Si–D stretches of fluoro(dichloromethyl)silane, deuterated, with 2 quanta

In fluoro(dichloromethyl)silane (SMILES F[SiH2]C(Cl)Cl), with the dihedral H–C–Si–F near 60°, take 2 Si–D bonds that share their Si atom (with D in place of H), namely those of the SiD₂ group, and no other motion. With Δrᵢ a bond's extension and Morse parameters a = 1.46 Å⁻¹, let xᵢ = aᵢΔrᵢ ∈ ℝ, pᵢ = −i∂/∂xᵢ and yᵢ = 1 − exp(−xᵢ). Masses, angles and B3LYP/def2-SVP force constants, rounded, give in cm⁻¹

H = 19.1(p₁² + p₂²) − 1.02p₁p₂ + 35700y₁² + 35100y₂² + 490y₁y₂.

With eigenvalues E₀ ≤ E₁ ≤ … counted by multiplicity, enclose the cluster E₃ to E₅, in which the bonds share 2 quanta. All claims are about this model, not about experiment.

Bounds, including derived ones and the highest Ritz value, are rounded outwards (lower ones down, upper ones up), and the fraction paid for each cross term is rounded up. Percentages come from the printed numbers.

Uncoupled, the Morse levels are 1651.508(v + ½) − 19.1(v + ½)² for bond 1 and 1637.571(v + ½) − 19.1(v + ½)² for bond 2. In products of those states the cluster's diagonal energies are 4823.7 for |20⟩; 4848.3 for |11⟩; 4795.9 for |02⟩. Moving one quantum gives elements such as ⟨20|H|11⟩ = −21.8; for harmonic bonds 1 and 2 with a single quantum it would be −0.51·43.05 + 245/43.05 = −16.3, where 43.05 is the geometric mean of √(35700/19.1) and √(35100/19.1). The eigenvalues of this block are the usual local-mode estimate, and are not bounds.

To count levels, pay for each cross term out of its two squares (2|ab| ≤ a² + b²). That leaves 0.973 of the pᵢ² terms and 0.993 of the yᵢ² terms, so H is at least a sum of Morse oscillators with levels 1623.349(v + ½) − 18.5843(v + ½)² for bond 1 and 1609.649(v + ½) − 18.5843(v + ½)² for bond 2. It gives E₃ ≥ 4714.9, which is 70.5 too low. But it has just 6 states with at most 2 quanta, and the lowest of the others, |03⟩, proves E₆ ≥ 6213.1.

That is 1347 above the highest Ritz value in those 6 products, 4866.29, so Temple's inequality, with that Ritz vector's variance, gives E₅ ≥ 4864.33. For the other levels it would divide by spacings inside the cluster. Lehmann's method needs only the outer gap: if (H − λ)(H − 6213.1) is negative on a j-dimensional space, then E_(6−j) > λ. The table gives the distance between Lehmann's and Ritz's bounds before rounding (but with their floating-point margins), for three levels and for the widest in the cluster, which is also given relative to the cluster's spread of 80.1.

quanta in the basis | functions | E₀ | E₃ | E₅ | widest | widest/spread | time
≤ 2 | 6 | 0.0076 | 1.6 | 2.0 | 2.0 | 2.5% | 20 ms
≤ 4 | 15 | 1.4×10⁻⁵ | 0.16 | 0.074 | 0.16 | 0.20% | 20 ms
≤ 6 | 28 | 9.6×10⁻⁸ | 0.00040 | 0.00046 | 0.00046 | 0.00057% | 30 ms
≤ 8 | 45 | 2.1×10⁻⁸ | 3.8×10⁻⁶ | 4.3×10⁻⁶ | 4.3×10⁻⁶ | 5.4×10⁻⁶% | 30 ms

The best enclosures are 1634.82669 ≤ E₀ ≤ 1634.82670 and the following. The last column is the Ritz state's weight on products with all quanta in one bond, uncertified.

level | enclosure | block's eigenvalue | which is | weight
E₃ | [4785.39891, 4785.39893] | 4786.084 | too high | 0.84
E₄ | [4814.96916, 4814.96918] | 4815.655 | too high | 0.89
E₅ | [4865.45730, 4865.45731] | 4866.126 | too high | 0.26

The same calculation encloses the lower clusters. The lowest 2 levels of a cluster span [34.363, 34.364] with 1 quantum and [29.570, 29.571] with 2. So for these Si–D bonds the span provably shrinks from 1 to 2 quanta.

Gaps and ratios use the printed bounds unless stated. Intermediate decimals and uncertified values are each rounded from full precision.